The transverse-field Ising model on a polyhedron of 4 triangles and 10 quadrilaterals, at Γ = 1

With Pauli matrices on 14 sites, H = C − Γ Σ Xᵢ and C = Σ J ZᵢZⱼ over 26 bonds:
J = 1 on the path 1–2–…–14, 1–6, 1–13, 2–5, 2–12, 3–10, 4–7, 4–9, 5–7, 6–14, 8–11, 8–14, 10–12, 11–13
Bound the lowest energy E₀.

Bounds are rounded outwards (lower ones down, upper ones up), and the values g(b) are rounded down before they are summed. Errors come from the printed bounds.

C is least, −22, in 2 configurations, such as {2,4,6,8,10,13} down, which frustrates 5–7, 11–12. So −22 − 14×1 = −36 ≤ E₀ ≤ −22. Give each site half of its bonds' energy, of size at most ½Σ|J|. Xᵢ anticommutes with that, so E₀ ≥ −4×√(1² + 1.5²) − 10×√(1² + 2²) ≥ −29.572. That ignores frustration. Sharing out only 0.85C, and bounding the rest by C's minimum, E₀ ≥ −0.15×22 − 4×√(1² + 1.275²) − 10×√(1² + 1.7²) ≥ −29.505.

No off-diagonal element is positive, so E₀ ≥ min Hψ/ψ over configurations, for any ψ > 0 (Barta). Take ψ = r^(C/2) with r = 0.702. If flipping site i raises C by 2bᵢ, then Hψ/ψ = Σ g(bᵢ) with g(b) = −b/2 − 0.702ᵇ, which is at least −2.243 at b = 4, −1.846 at 3, −1.493 at 2, −1.202 at 1, −1 at 0, −0.925 at −1, −1.03 at −2, −1.391 at −3, −2.118 at −4. The worst configuration at 7 of the 22 values of C:
C | configurations | down spins of the worst | Hψ/ψ
−22 | 2 | {2,4,6,8,10,13} | 6g(4) + 4g(3) + 4g(2) ≥ −26.814
−18 | 8 | {2,4,5,6,8,10,13} | 4g(4) + 4g(3) + 5g(2) + g(−2) ≥ −24.851
−16 | 8 | {1,3,5,7,9,11,12} | 3g(4) + 3g(3) + 7g(2) + g(−3) ≥ −24.109
−6 | 1246 | {2,4,6,8} | 4g(4) + 2g(2) + 4g(1) + 2g(−2) + 2g(−4) ≥ −23.062
2 | 2360 | {2,4,6} | 3g(4) + g(2) + 2g(1) + g(0) + 2g(−1) + g(−2) + 4g(−4) ≥ −22.978
8 | 688 | {1,3,9} | 3g(3) + 3g(0) + 3g(−2) + g(−3) + 4g(−4) ≥ −21.491
26 | 2 | {} | 4g(−3) + 10g(−4) ≥ −26.744
The other 15 values of C give at least −24.415, so Barta's bound is E₀ ≥ −26.814.

The eigenvector certifies −24.40872 ≤ E₀ ≤ −24.40871. It has mean X ≈ 0.34, and weight ≈ 0.64 on the 2 minima of C. Optimized Barta and Rayleigh bounds, with sizes counted after symmetry, and errors from that upper end relative to the 2.40871 that it gains below −22:
  log ψ ∝ C (1 parameter): −26.808 (99.6%) and −23.824 (24%)
  a weight per bond (5 parameters): −25.621 (50%) and −23.974 (18%)
  + ZᵢZⱼ at distance 2 (14 parameters): −24.681 (11%) and −24.295 (4.7%)
  + all ZᵢZⱼ (21 parameters, 0.1 s): −24.615 (8.6%) and −24.337 (3.0%)
  + any function of each bᵢ (28 parameters, 0.2 s): −24.458 (2.0%) and −24.389 (0.82%)
Minimizing ⟨H⟩ subject only to ⟨O†O⟩ ≥ 0 needs no enumeration. It gives −24.763 (15%; 67 moments) with O spanned by 1 and single Paulis, −24.763 (15%; 152 moments) with bond ZZ too and −24.428 (0.80%; 1060 moments, 2 s) with all bond strings.

The two simple lower bounds at other fields, each retuned, with wC shared out among the sites and the rest bounded by C's minimum:
Γ | w | anticommutation ≥ | r | Barta ≥ | E₀ ≤
0.25 | 0.2 | −23.88 | 0.5 | −22.47 | −22.15
3 | 1 | −49.48 | 0.8585 | −48.22 | −44.22
10 | 1 | −142.43 | 0.9521 | −142.09 | −140.64